Two qubits with antisymmetric exchange, and one mode with longitudinal coupling

With Pauli matrices X, Y, Z and an untruncated oscillator a, in units of a's quantum,
H = 0.25(Z₁ + Z₂) − 0.25(X₁Z₂ − Z₁X₂) + a†a + 0.5Z₁(a + a†).
Bound the ground energy E from below, by sums of squares and by constraints on the ground state's moments.

Bounds are rounded outwards (lower ones down, upper ones up). Gaps and percentages come from the printed numbers, unless stated otherwise.

H is real. A Ritz state with up to 8 quanta gives E ≤ −0.91623574, which is S ≈ 0.209 below the uncoupled level at −0.707. Dropping the square A†A with A = 0.5Z₁ + a leaves −0.25 + 0.25(Z₁ + Z₂) − 0.25(X₁Z₂ − Z₁X₂), so E ≥ −0.9572, a gap of 0.20 S.

Any other squares A†A may be dropped too, if what remains acts on the qubits alone. Letting A combine a, a† and qubit operators of the same symmetry gives −0.9211, closing 88% of that gap. Further terms in A, the best pair first, with the runners-up in brackets:
X₁Z₂a and X₁Z₂a†: −0.9185, 94% closed (in their place, the pair with Z₁a would reach about −0.9189 and that with X₁a −0.9190).
Z₁a and Z₁a†: −0.91642, 99.6% closed (in their place, the pair with iY₁Z₂a would reach about −0.91642 and that with iY₁a −0.91782).

Pruned and rounded, such a certificate is H = R + Σ Qᵢⱼvᵢ†vⱼ, with Q positive semidefinite and given by its lower triangle:
v = (Z₁, X₁Z₂, iY₁Z₂, a, a†),
Q = [0.288; 0.061, 0.102; −0.125, −0.125, 0.164; 0.469, −0.039, −0.05, 0.984; 0.031, 0.039, −0.05, 0, 0.016].
Expanding reproduces H's terms with oscillators, here up to adjoints:
Z₁a: 0.469 + 0.031 = 0.5
a†a: 0.984 + 0.016 = 1
X₁Z₂a: −0.039 + 0.039 = 0
iY₁Z₂a: 0.05 − 0.05 = 0
What remains is R = −0.57 + 0.25Z₂ + 0.25Z₁X₂, whose lowest eigenvalue gives E ≥ −0.924. This short version closes 81% of the first gap.

Allowing every A that is linear in the oscillator is the same as minimizing ⟨H⟩ over moments of degree 2 with all ⟨A†A⟩ ≥ 0, and gives −0.91642. An eigenstate also has ⟨[H, O]⟩ = 0, which that optimum violates. Of the most violated cases, these four gain most, with shares from unrounded bounds:
[H, X₁Z₂a] = 0.5iY₁Z₂ − X₁Z₂a + 0.5iY₁Z₂a + i(Y₁Z₂a² + Y₁Z₂a†a) has the mean −0.0035. Imposed alone, it closes 2.8% of what is left.
[H, Y₁Y₂a] = −0.5iX₁Y₂ − 0.5i(X₁Y₂a + Y₁X₂a) − Y₁Y₂a − i(X₁Y₂a² + X₁Y₂a†a) has the mean 0.0025. Imposed alone, it closes 1.4% of what is left.
[H, X₁a] = 0.5iY₁ − X₁a + 0.5iY₁a + 0.5iY₁X₂a + i(Y₁a² + Y₁a†a) has the mean 0.0025. Imposed alone, it closes 1.4% of what is left.
[H, iY₁Z₂a] = 0.5X₁Z₂ + 0.5Z₁a + 0.5X₁Z₂a − iY₁Z₂a + X₁Z₂a² + X₁Z₂a†a has the mean 0.0038. Imposed alone, it closes 1.4% of what is left.
A ground state has ⟨O†[H, O]⟩ ≥ 0 as well, since O cannot lower its energy. One case limits the fourth moment:
O = a²: ⟨Z₁a†²a + 2a†²a²⟩ ≤ 0.

In the table O runs over the products whose commutator fits the degree, and ⟨Oᵢ†[H, Oⱼ]⟩ is a positive matrix.
constraints | moments | lower bound | gap/S | time
degree 2: squares | 51 | −0.91642 | 8.8e-4 | 20 ms
and [H, O] | 51 | −0.91637 | 6.4e-4 | 20 ms
and O†[H, O] | 51 | −0.91637 | 6.4e-4 | 60 ms
degree 4: squares alone | 125 | −0.91642 | 8.8e-4 | 70 ms
and O†[H, O] for O = a² | 125 | −0.9162374 | 7.9e-6 | 60 ms
and [H, O] | 125 | −0.9162371 | 6.5e-6 | 60 ms
and O†[H, O] | 125 | −0.91623576* | 9.6e-8 | 0.3 s
*Proved, but the solver was too inaccurate to tell whether these constraints give more.
Squares of degree 4 alone gain nothing, as their quartic terms cannot cancel. The solver's residuals are bounded with the ground state's ‖aᵏψ‖ ≤ 0.5ᵏ, which follows from taking those powers for O. Maximizing ⟨H⟩ under the last row's constraints gives E ≤ −0.9162357 with no trial state.

With ⟨H⟩ held below the Ritz bound, the sixth row encloses these moments of the equal mixture of ground states:
moment | first row's optimum (uncertified) | proved
⟨Z₁⟩ | −0.834 | [−0.8353, −0.8352]
⟨Z₂⟩ | −0.707 | [−0.7072, −0.7071]
⟨X₁Z₂⟩ | 0.471 | [0.4696, 0.4697]
⟨Z₁X₂⟩ | −0.707 | [−0.7072, −0.7071]
⟨Z₁a⟩ | −0.439 | [−0.4380, −0.4379]
⟨a²⟩ | 0.219 | [0.2189, 0.2190]
⟨a†a⟩ | 0.202 | [0.2015, 0.2016]